A particle in a floor plan of 15 rectangles

· · · A · · ·
· · · B · · ·
C D E F G · ·
H · I J K L M
· · · N O · ·

The columns are 3, 2, 2, 2, 3, 2 and 1 wide, and the rows, from the top, 4, 2, 4, 4 and 4 high. Bound the lowest eigenvalue λ of the continuum −∇² in the lettered region, with ψ = 0 on its walls. Which shared edges matter most to the lower bound?

Bounds are rounded outwards (lower ones down, upper ones up). Gaps and losses come from the printed bounds.

Enlarging the region lowers λ, so the enclosing 15×18 box gives λ ≥ π²(1/225 + 1/324) ≥ 0.07432. Rounding it into a disc of the same area 132 also lowers it (Faber–Krahn), so λ ≥ 2.4048²π/132 ≥ 0.1376. Along a wall-to-wall chord of length ℓ, the kinetic energy is at least π²/ℓ² per unit probability. Summed over the axis-parallel chords through a point, 1/ℓ² is 1/324 + 1/144 = 13/1296 in F; 1/324 + 1/100 = 53/4050 in J; 1/144 + 1/144 = 1/72 in G; 1/144 + 1/100 = 61/3600 in K; 1/144 + 1/64 = 13/576 in C and E; 1/100 + 1/64 = 41/1600 in I; and no less in A, B, D, H, L, M, N and O. So λ ≥ 13π²/1296 ≥ 0.09900.

The inscribed 7×8 rectangle EFGIJK gives λ ≤ 113π²/3136 ≤ 0.3557. A better trial state mixes the normalized ground states of four rectangles, each extended by zero: u₁ on EFGIJK (7×8, level 0.3557), u₂ on FGJKNO (5×12, level 0.4634), u₃ on CDEFG (12×4, level 0.6854) and u₄ on IJKLM (10×4, level 0.7156). Where they overlap, (∫uᵢuⱼ, ∫∇uᵢ·∇uⱼ) is (0.695, 0.188) for u₁u₂; (0.427, 0.0952) for u₁u₃; (0.507, 0.129) for u₁u₄; (0.172, 0.0236) for u₂u₃; (0.600, 0.101) for u₂u₄. These are rounded to the safe side, and ψ = 5u₁ + 2u₂ + u₃ + u₄ has ∫ψ² ≥ 57.328 and ∫|∇ψ|² ≤ 18.6475, so λ ≤ 0.3253.

Hersch's method gives each shared edge its own number p, and adds p∫ψ² over that edge to the energy on one side and −p∫ψ² on the other, which changes nothing in total. Each rectangle then separates into intervals with these Robin coefficients at their ends (∞ at walls), and λ is at least the lowest rectangle's level. The table gives each interval's two coefficients and its ground state, with rounded constants and coordinates measured within the rectangle, and adds up the exact levels, each rounded down.

rectangle | x ends: ground state | y ends: ground state | level ≥
A | (∞, ∞): sin(πx/2) | (−1.49, ∞): sinh(1.49(4−y)) | 2.467 − 2.221 = 0.246
B | (∞, ∞): sin(πx/2) | (−1.49, 1.49): exp(−1.49y) | 2.467 − 2.221 = 0.246
C | (∞, −0.48): sinh(0.400x) | (0.92, ∞): sin(0.634(4−y)) | −0.161 + 0.402 = 0.241
D | (0.48, −0.6): cosh(0.613x + 1.1) | (∞, ∞): sin(πy/4) | −0.376 + 0.616 = 0.240
E | (0.6, −0.23): sin(0.194x + 0.31) | (0.11, ∞): sin(0.452(4−y)) | 0.037 + 0.204 = 0.241
F | (0.23, 0.1): cos(0.391x − 0.53) | (−0.05, 1.49): sin(0.302(4−y) + 0.20) | 0.152 + 0.091 = 0.243
G | (−0.1, ∞): sin(0.451(3−x)) | (−0.19, ∞): sin(0.207(4−y)) | 0.203 + 0.042 = 0.245
H | (∞, ∞): sin(πx/3) | (∞, −0.92): sinh(0.919y) | 1.096 − 0.845 = 0.251
I | (∞, −0.39): sin(0.397x) | (∞, −0.11): sin(0.307y) | 0.157 + 0.093 = 0.250
J | (0.39, 0): cos(0.392(2−x)) | (0.48, 0.05): sin(0.296y + 0.55) | 0.153 + 0.087 = 0.240
K | (0, 0.64): cos(0.355x) | (0.39, 0.19): cos(0.341y − 0.85) | 0.125 + 0.115 = 0.240
L | (−0.64, 1.12): sinh(0.607(2−x) + 0.61) | (∞, ∞): sin(πy/4) | −0.369 + 0.616 = 0.247
M | (−1.12, ∞): sinh(0.607(1−x)) | (∞, ∞): sin(πy/4) | −0.369 + 0.616 = 0.247
N | (∞, −0.15): sin(0.676x) | (∞, −0.48): sinh(0.456y) | 0.457 − 0.208 = 0.249
O | (0.15, ∞): sin(0.605(3−x)) | (∞, −0.39): sinh(0.343y) | 0.365 − 0.118 = 0.247

Hence λ ≥ 0.240, set by D, J and K. Subdividing tightens this. Each row below uses the optimal p on its grid for the lower bound, and Rayleigh–Ritz with piecewise biquadratic functions for the upper one. Graded parts grow as 1:3:5:… from both ends.

parts per side | numbers p | functions | lower | upper | gap/upper | time
1 | 17 | 35 | 0.243 | 0.273 | 11% | 5 ms
2 equal | 94 | 189 | 0.251 | 0.270 | 7.0% | 20 ms
4 equal | 428 | 857 | 0.2590 | 0.2677 | 3.2% | 40 ms
8 equal | 1816 | 3633 | 0.2631 | 0.2670 | 1.5% | 0.1 s
8 graded | 1816 | 3633 | 0.2647 | 0.2667 | 0.75% | 0.2 s
16 graded | 7472 | 14945 | 0.26602 | 0.26656 | 0.20% | 0.8 s

The certificate's 0.240 closes 79% of the gap between Faber–Krahn's 0.1376 and the upper bound 0.26656.

The undivided rectangles give 0.2435 with optimal p. Here one edge at a time is held at p = 0, a plain Neumann cut, and the others are re-optimized.

edge | size of its best p | λ ≥ | loss
K–L | 0.64 | 0.1927 | 0.0508
I–J | 0.40 | 0.2022 | 0.0413
K–O | 0.40 | 0.2201 | 0.0234
B–F | 1.49 | 0.2237 | 0.0198
D–E | 0.60 | 0.2243 | 0.0192
J–N | 0.48 | 0.2281 | 0.0154
E–F | 0.23 | 0.2281 | 0.0154
G–K | 0.19 | 0.2322 | 0.0113
F–G | 0.11 | 0.2387 | 0.0048
L–M | 1.12 | 0.2387 | 0.0048
N–O | 0.15 | 0.2415 | 0.0020
C–D | 0.48 | 0.2422 | 0.0013
E–I | 0.11 | 0.2423 | 0.0012
F–J | 0.05 | 0.2426 | 0.0009

No other edge costs more than the last row. The largest p, 1.49 at A–B (tied with one other), isn't the most needed: its two rectangles hold <0.1% of the best trial state, and those of K–L hold 31%.